A bulk donor with Rashba coupling, in an in-plane Zeeman field

In effective atomic units, H = ½p² + 0.4(σ_xp_y − σ_yp_x) − σ_x − 1/r, with Pauli matrices σ. Enclose E, the second level with even parity under x → −x combined with σ_x and even parity in z, in the 3D continuum.

Bounds are rounded outwards (lower ones down, upper ones up). Gaps and percentages come from the printed numbers.

Without the attraction, H₀ has the lowest band ½p² − √((0.4p_y − 1)² + (0.4p_x)²). At its minimum the spin lies along the field, and the energy is E₀ = −0.4²/2 − 1 = −1.08. Below, a label (m, spin) stands for its normalized projection on the mirror sector, so that m = 0 with ↑ has the spinor (|↑⟩ + |↓⟩)/√2.

Giving 0.275p² to the attraction puts its second level in this sector, n = 2, at −0.125/0.55. Then the band of H₀ − 0.275p² starts at −0.4²/0.9 − 1 = −53/45. Together, E ≥ −1.4051.

To prove E ≥ ε, show that H − ε has at most one negative eigenvalue. For a share t of the kinetic energy, write H − ε = [t(p² + λ²)/2 − 1/r] + W. The bracket is diagonal in the Sturmians, which are Coulomb functions with the common exponent λ and ⟨1/r⟩ = 1. Its entries are tλn − 1, with n = radial nodes + ℓ + 1, so only the first few are negative. If W ≥ 0, then W ≥ WP(PWP)⁻¹PW for any projector P (Aronszajn), and with P on a few Sturmians that leaves a finite matrix.

Now P takes all Sturmians with n ≤ N. The upper bound is Rayleigh–Ritz's in the same shells, with its own λ, and both are checked in interval arithmetic.
N | functions | λ | t | lower | upper | gap/binding | seconds, given λ
2 | 4 | 0.8 | 0.49 | −1.32 | −1.125 | 1.5 | 0.009
3 | 10 | 0.8 | 0.39 | −1.256 | −1.183 | 0.56 | 0.01
5 | 35 | 0.8 | 0.308 | −1.2144 | −1.2081 | 0.048 | 0.02
7 | 84 | 0.6 | 0.41 | −1.21060 | −1.21026 | 0.0026 | 0.02
10 | 220 | 0.8 | 0.3 | −1.2104039 | −1.2104015 | 1.8e-5 | 0.07
14 | 560 | 0.8 | 0.3 | −1.2104026261 | −1.2104026230 | 2.4e-8 | 0.5
The binding energy obeys 0.1304026230 ≤ E₀ − E ≤ 0.1304026261, and relative gaps use its lower end. The earlier lower bound falls short of the best upper one by 149% (shared kinetic energy).

Keeping only the lowest angular momenta, at N = 10 and the same λ, with t searched afresh:
max ℓ | its weight in ψ at N = 14 (uncertified) | lower | upper
0 | 0.1484 | −1.42 | −1.125
1 | 0.3992 | −1.278 | −1.189
2 | 0.2981 | −1.246 | −1.2049
3 | 0.1142 | −1.223 | −1.2085
4 | 0.0313 | −1.2130 | −1.20959

The best Ritz function's moments (uncertified) are ⟨1/r⟩ ≈ 0.260, ⟨r⟩ ≈ 5.72, ⟨σ_xp_y − σ_yp_x⟩ ≈ −0.426 and ⟨σ_x⟩ ≈ 0.995.

Other levels, bounded the same way:
sector | level | lower | upper | level − E ≥ | ≤
odd mirror parity, even in z | 1 | −1.21747 | −1.21746 | −0.00707 | −0.00705
even mirror parity, odd in z | 1 | −1.20846 | −1.20845 | 0.00194 | 0.00196
odd mirror parity, odd in z | 1 | −1.13918 | −1.13914 | 0.07122 | 0.07127
even mirror parity, even in z | 1 | −1.59725 | −1.59724 | −0.38685 | −0.38683

Varying a factor on the coupling:
factor | E₀ | binding at least | at most
0.3 | −1.0072 | 0.12549 | 0.12550
0.7 | −1.0392 | 0.12767 | 0.12768
1 | −1.08 | 0.13040 | 0.13041
1.4 | −1.1568 | 0.13539 | 0.13541